A particle in a polyiamond of 34 triangles

·· ·· ·· ·· ▲A ·· ·· ·· ·· ··
·· ▲B ▼C ▲D ▼E ▲F ▼G ▲H ·· ··
·· ▼I ▲J ▼K ▲L ▼M ▲N ▼O ▲P ▼Q
▼R ▲S ▼T ▲U ▼V ▲W ▼X ▲Y ▼Z ▲a
·· ·· ▲b ▼c ▲d ▼e ▲f ▼g ▲h ··

These equilateral triangles of side 1 are joined along their common edges. Bound the lowest eigenvalue λ₁ of the continuum −∇² with hard walls. How fast do the bounds converge?

Bounds are rounded outwards (lower ones down, upper ones up), and the tabulated levels μ are rounded down. Gaps and errors come from the printed numbers.

The area is 17√3/2, so Faber–Krahn gives λ₁ ≥ 1.234. Along the three lattice directions, chord lengths ℓ are at most (5, 5, 4) in M, N and X; (5, 4, 4) in E, F, J, K, L, T, U, V and W; (4, 4, 4) in D, c, d and e. Each chord costs at least π²/ℓ², |∇ψ|² is 2/3 of the three squared derivatives' sum, and no triangle, listed or not, has a smaller Σ1/ℓ² than the first, so λ₁ ≥ (2π²/3)(1/25 + 1/25 + 1/16) ≥ 0.9376.

Crouzeix–Raviart functions are linear on each triangle and match only at edge midpoints. Their lowest level μ obeys μu = 16u − 4s, where s sums u over the other edges of an edge's two triangles. By Collatz–Wielandt, the largest s/u for any positive u on the 41 inner edges bounds μ from below:

edge | u | s | s/u ≤
AE | 28 | 48 + 52 = 100 | 3.572
BC | 13 | 13 + 34 = 47 | 3.616
BI | 13 | 13 + 35 = 48 | 3.693
CD | 34 | 13 + 48 + 63 = 124 | 3.648
DE | 48 | 28 + 34 + 63 + 52 = 177 | 3.688
DK | 63 | 34 + 48 + 64 + 86 = 232 | 3.683
EF | 52 | 28 + 48 + 41 + 75 = 192 | 3.693
FG | 41 | 52 + 75 + 22 = 149 | 3.635
FM | 75 | 52 + 41 + 94 + 89 = 276 | 3.680
GH | 22 | 41 + 38 = 79 | 3.591
HO | 38 | 22 + 71 + 47 = 140 | 3.685
IJ | 35 | 13 + 64 + 52 = 129 | 3.686
JK | 64 | 63 + 35 + 52 + 86 = 236 | 3.688
JT | 52 | 35 + 64 + 33 + 60 = 192 | 3.693
KL | 86 | 63 + 64 + 94 + 96 = 317 | 3.687
LM | 94 | 75 + 86 + 96 + 89 = 346 | 3.681
LV | 96 | 86 + 94 + 81 + 90 = 351 | 3.657
MN | 89 | 75 + 94 + 71 + 87 = 327 | 3.675
NO | 71 | 38 + 89 + 87 + 47 = 261 | 3.677
NX | 87 | 89 + 71 + 87 + 74 = 321 | 3.690
OP | 47 | 38 + 71 + 24 + 40 = 173 | 3.681
PQ | 24 | 47 + 40 = 87 | 3.625
PZ | 40 | 47 + 24 + 51 + 25 = 147 | 3.675
RS | 9 | 33 | 3.667
ST | 33 | 52 + 9 + 60 = 121 | 3.667
TU | 60 | 52 + 33 + 81 + 53 = 219 | 3.650
UV | 81 | 96 + 60 + 53 + 90 = 299 | 3.692
Uc | 53 | 60 + 81 + 23 + 31 = 195 | 3.680
VW | 90 | 96 + 81 + 87 + 68 = 332 | 3.689
WX | 87 | 87 + 90 + 68 + 74 = 319 | 3.667
We | 68 | 90 + 87 + 37 + 37 = 251 | 3.692
XY | 74 | 87 + 87 + 51 + 48 = 273 | 3.690
YZ | 51 | 40 + 74 + 48 + 25 = 187 | 3.667
Yg | 48 | 74 + 51 + 29 + 21 = 175 | 3.646
Za | 25 | 40 + 51 = 91 | 3.640
bc | 23 | 53 + 31 = 84 | 3.653
cd | 31 | 53 + 23 + 37 = 113 | 3.646
de | 37 | 68 + 31 + 37 = 136 | 3.676
ef | 37 | 68 + 37 + 29 = 134 | 3.622
fg | 29 | 48 + 37 + 21 = 106 | 3.656
gh | 21 | 48 + 29 = 77 | 3.667

So μ ≥ 16 − 4×48/13 = 16/13, from BI, EF and JT. Liu's bound 1/λ₁ ≤ 1/μ + (0.1893h)² allows for what such functions miss on triangles of side h. With h = 1 it gives λ₁ ≥ 1.178. From above, take a continuous piecewise linear ψ with these values on the lattice with h = 1/2, where dots lie on the wall:

                     ·
                   ·   ·
         ·   ·   ·   3   ·   ·   ·
       ·   3   6   8   9   7   5   ·
     ·   3   8  12  15  15  12   7   ·   ·   ·
       ·   6  12  17  19  18  14   8   3   ·
 ·   ·   ·   8  15  19  20  17  12   6   ·
   ·   1   3   9  15  18  17  14   8   3   ·
     ·   ·   ·   8  12  14  12   8   ·   ·   ·
           ·   3   6   7   7   5   2   ·
         ·   ·   ·   ·   ·   ·   ·   ·   ·

With Σψ² = 6057 and Σψψ′ = 16436 over neighbouring pairs, λ₁ ≤ 32(18171 − 16436)/(18171 + 16436) ≤ 1.605. On finer meshes, the same two methods give:

h | edges | μ | lower | upper | gap/upper | time
1/2 | 184 | 1.41759 | 1.3998 | 1.5939 | 12% | 10 ms
1/4 | 776 | 1.46330 | 1.45852 | 1.52787 | 4.5% | 30 ms
1/8 | 3184 | 1.480907 | 1.47968 | 1.50564 | 1.7% | 60 ms
1/16 | 12896 | 1.48782 | 1.48751 | 1.49761 | 0.67% | 0.7 s (also bounding λ₂ to λ₅)

Given λ₂ ≥ 3.37 from the last mesh, Lehmann–Goerisch with 3105 quartic functions narrows this to 1.492511 ≤ λ₁ ≤ 1.492551.

Against λ₁ ≈ 1.49253, halving h divides the lower bound's error by 2.73, 2.65 and 2.56 in turn, and the upper bound's by 2.87, 2.70 and 2.58. The widest corners are 300°, where ψ grows as r^(3/5), so the factor should tend to 2^(6/5) = 2.30 rather than 4.